Bounds along a uniform stretch of BeLiHe⁷⁺ (line)

Two electrons move in the continuum around fixed nuclei: Li, Be and He lie on a line in that order, with spacing R. In atomic units Ĥ = h₁ + h₂ + 1/r₁₂ + 23/R, with h = −∇²/2 − 3/r_Li − 4/r_Be − 2/r_He, and the last term of Ĥ is the Coulomb energy among the centres. A third electron is also added, with its own h and repulsions. The point group is C∞v, of whose rotations about the z axis only multiples of 45° are used to sort the states. Enclose the lowest singlet, triplet, doublet and quartet at R = 0.5, 0.8 and 1.5, and the two-electron levels between those sizes.

Bounds are rounded outwards (lower ones down, upper ones up), with a²L rounded down and the tangents' coefficients up. Gaps come from the printed numbers.

Certified lower bounds on the lowest few levels of h are:

R | 1σ | 2σ | 3σ | 1π
0.5 | −18.017 | −11.153 | −7.313 | −7.709
0.8 | −14.386 | −9.931 | −7.334 | −6.545
1.5 | −11.351 | −7.898 | −5.852 | −4.967

The electrons' repulsion is positive, so filling those levels gives a lower bound, called bare. Bazley's bound restores part of the repulsion, by the Cauchy–Schwarz inequality 1/r₁₂ ≥ (Q r₁₂ Q)⁻¹ on a set Q of orbital pairs. Correlated Gaussians give the upper bound. If that lies below Bazley's bound ρ on the next level of the same symmetry (or a later one, if several are treated together), their residual, weighted by the inverse kinetic energy, gives a third lower bound (Temple and Lehmann). The lowest singlet has no node and so is totally symmetric, while for other spins the lower bounds are taken over every symmetry and Gaussians are tried in the likeliest. The leading configurations' weights are uncertified. These first tables omit the Coulomb energy among the centres, and give in brackets the gap to the upper bound as a share of the trial function's mean electron repulsion W.

R | lowest singlet found | W | bare | Bazley | ρ | best enclosure
0.5 | ¹Σ⁺ (1σ)² 99% | 2.427 | −36.034 | −33.646 (6.6%) | −27.172 | [−33.4857859, −33.4857349] (0.0021%)
0.8 | ¹Σ⁺ (1σ)² 98% | 2.104 | −28.772 | −26.665 (7.6%) | −22.771 | [−26.5057975, −26.5057133] (0.0040%)
1.5 | ¹Σ⁺ (1σ)² 97% | 2.145 | −22.702 | −20.589 (11%) | −18.508 | [−20.3633017, −20.3632586] (0.0020%)

R | lowest triplet found | W | bare | Bazley | ρ | best enclosure
0.5 | ³Σ⁺ 1σ 2σ over 99% | 1.418 | −29.170 | −27.742 (1.5%) | −24.167 | [−27.720613, −27.720402] (0.015%)
0.8 | ³Σ⁺ 1σ 2σ over 99% | 1.138 | −24.317 | −23.171 (2.2%) | −20.663 | [−23.146192, −23.145982] (0.018%)
1.5 | ³Σ⁺ 1σ 2σ over 99% | 0.695 | −19.249 | −18.553 (3.7%) | −16.437 | [−18.5274516, −18.5273968] (0.0079%)

R | lowest doublet found | W | bare | Bazley | ρ | best enclosure
0.5 | ²Σ⁺ | 5.418 | −47.187 | −41.720 (4.4%) | −38.59 | [−41.5256, −41.4789] (0.86%)
0.8 | ²Σ⁺ | 4.509 | −38.703 | −34.140 (5.0%) | −31.85 | [−33.9491, −33.9143] (0.77%)
1.5 | ²Σ⁺ | 3.556 | −30.600 | −27.084 (7.3%) | −24.944 | [−26.83245, −26.82613] (0.18%)

R | lowest quartet found | W | bare | Bazley | ρ | best enclosure
0.5 | ⁴Π | 3.705 | −36.879 | −33.054 (1.5%) | −30.63 | [−33.054, −32.999] (1.5%)
0.8 | ⁴Σ⁺ | 2.901 | −31.651 | −28.702 (1.7%) | −26.567 | [−28.6761, −28.6537] (0.77%)
1.5 | ⁴Σ⁺ | 1.808 | −25.101 | −23.253 (2.2%) | −21.621 | [−23.2255, −23.2137] (0.65%)

The other symmetries are above −32.940 at R = 0.5 and above −27.688 at 0.8, so ⁴Π and ⁴Σ⁺ cross between those sizes.

R | triplet − singlet with Bazley's bounds | with the best
0.5 | [5.7437349, 5.925598] | [5.7651219, 5.7653839]
0.8 | [3.3347133, 3.519018] | [3.3595213, 3.3598155]
1.5 | [1.8102586, 2.0616032] | [1.8358070, 1.8359049]

Scaling lengths by R turns R²Ĥ into a kinetic energy plus R times a fixed potential, so for the total energy R²E is concave. At each size a, adding the centres' unrounded energy gives totals L ≤ E ≤ U. Chords of a²L bound R²E from below, and the trial function, of kinetic energy T, gives the tangent a²T + a(U − T)R from above. U is raised by 0.0001, which covers the rounding of T for R ≥ a/2.

a | singlet [L, U] | T | a²L | tangent | halfway to the next size
0.5 | [12.5142, 12.5144] | 16.8273 | 3.1285 | 4.2069 − 2.1564R | E(0.65) ∈ [5.4, 6.7]
0.8 | [2.2442, 2.2444] | 13.6904 | 1.4362 | 8.7619 − 9.1568R | E(1.15) ∈ [−3.8, −1.3]
1.5 | [−5.0300, −5.0298] | 13.4604 | −11.3175 | 30.2859 − 27.7353R | —

a | triplet [L, U] | T | a²L | tangent | halfway to the next size
0.5 | [18.2793, 18.2797] | 17.4282 | 4.5698 | 4.3571 + 0.4258R | E(0.65) ∈ [9.6, 11.0]
0.8 | [5.6038, 5.6042] | 14.3143 | 3.5864 | 9.1612 − 6.9680R | E(1.15) ∈ [−1.4, 0.9]
1.5 | [−3.1942, −3.1939] | 12.6196 | −7.1870 | 28.3941 − 23.7202R | —